Certified correlations of a spin-(3/2, 1, ½) Heisenberg strip with three sites, one triangle and one pentagon per cell

Each cell n ∈ ℤ has spins aₙ, bₙ and cₙ of lengths 3/2, 1 and ½ (ħ = 1), and

H = Σₙ [aₙ·bₙ + aₙ·cₙ + bₙ·cₙ + bₙ·aₙ₊₁ + cₙ·aₙ₊₂].

Bound the mean of O = aₙ·bₙ, averaged over n, in every ground state, and then other correlations.

Bounds, including those on probabilities, are rounded outwards (lower ones down, upper ones up). Widths and probabilities come from the printed bounds.

The spectrum of O runs from −2.5 to 1.5. A matrix-product state of bond dimension χ = 48 has energy at most U = −5.1476 per cell. A ground state of H is a trial state for H + tΣₙO, so if that operator's energy is at least L(t), then t⟨O⟩ ≥ L(t) − U.

For t = −1, that operator is the sum of the translates of

K = a₂·c₂ + b₂·c₂ + b₂·a₃ + c₁·a₃.

The lowest sectors of K begin at −3.975 for total spin 0, −5.2222 for 1 and −4.401 for 2. So ⟨O⟩ ≤ (−5.223 + 5.1476)/(−1) ≤ 0.076.

Averaged over translations, any state's density matrix on the consecutive sites b₁, c₁, a₂, b₂, c₂, a₃, b₃, c₃ (written b₁…c₃) has equal marginals on its first and last five spins. Minimizing the energy over all such matrices, at round values of t picked with hindsight from the optimization below, gives:

t | L(t) | ⟨O⟩
−1 | −4.878 | ≤ −0.269
−0.5 | −4.613 | ≤ −1.069
−0.2 | −5.0068 | ≤ −0.704
1 | −7.430 | ≥ −2.283
2 | −9.696 | ≥ −2.275
5 | −16.891 | ≥ −2.349

With t optimized for each side, and shown rounded, the interval closes as follows. Each row rests on separate certificates, which are not printed. Widths are fractions of the operator's spectral range.

best cluster tried of each length, by L(0) | L(0) | best t (lower, upper) | ⟨O⟩ | width | time
c₁…a₃ | −5.910 | 6.0, −0.6905 | −2.459 to −0.143 | 58% | 0.08 s
b₁…a₃ | −5.910 | 6.03, −0.6905 | −2.459 to −0.143 | 58% | 0.2 s
a₁…a₃ | −5.417 | 2.15, −0.5166 | −2.339 to −1.146 | 30% | 0.7 s
b₁…c₃ | −5.362 | 1.47, −0.445 | −2.267 to −1.089 | 29% | 2 s

Without any U, b₁…c₃ allows −2.5 to 1.5; with U = −3.99999 (χ = 1), −2.5 to 0.864; with U = −4.675 (χ = 2), −2.444 to −0.148; with U = −4.972 (χ = 4), −2.358 to −0.719; with U = −5.107 (χ = 8), −2.292 to −1.000. Taking the best of all these bounds on each side gives −2.267 ≤ ⟨O⟩ ≤ −1.146.

The same method bounds other means. The last two columns, from the density matrix that gives L(0) and from the trial state, are uncertified.

operator | spectral range | proved on b₁…c₃ | width | at L(0) | trial state
aₙ·bₙ | 4 | −2.267 to −1.089 | 29% | −1.877 | −1.829
aₙ·cₙ | 2 | −1.242 to −0.459 | 39% | −0.928 | −0.838
bₙ·cₙ | 1.5 | 0.058 to 0.5 | 29% | 0.414 | 0.394
bₙ·aₙ₊₁ | 4 | −2.310 to −1.385 | 23% | −1.963 | −1.898
cₙ·aₙ₊₂ | 2 | −1.241 to −0.606 | 32% | −1.008 | −0.976
(aₙ·bₙ)² | 5.25 | 2.957 to 5.471 | 48% | 4.391 | 4.270
cₙ·aₙ₊₁ | 2 | −0.957 to −0.017 | 47% | −0.584 | −0.543
cₙ·bₙ₊₁ | 1.5 | 0.220 to 0.5 | 19% | 0.437 | 0.435
aₙ·aₙ₊₁ | 6 | 0.893 to 2.237 | 22% | 1.925 | 1.757

These averages over n have consequences. The spins aₙ and cₙ add up to 1 with mean probability 60.4 to 99.6%. The term bₙ·cₙ has a positive mean energy, at least 0.058. The spins cₙ and aₙ₊₂ add up to 1 with mean probability 67.8 to 99.6%.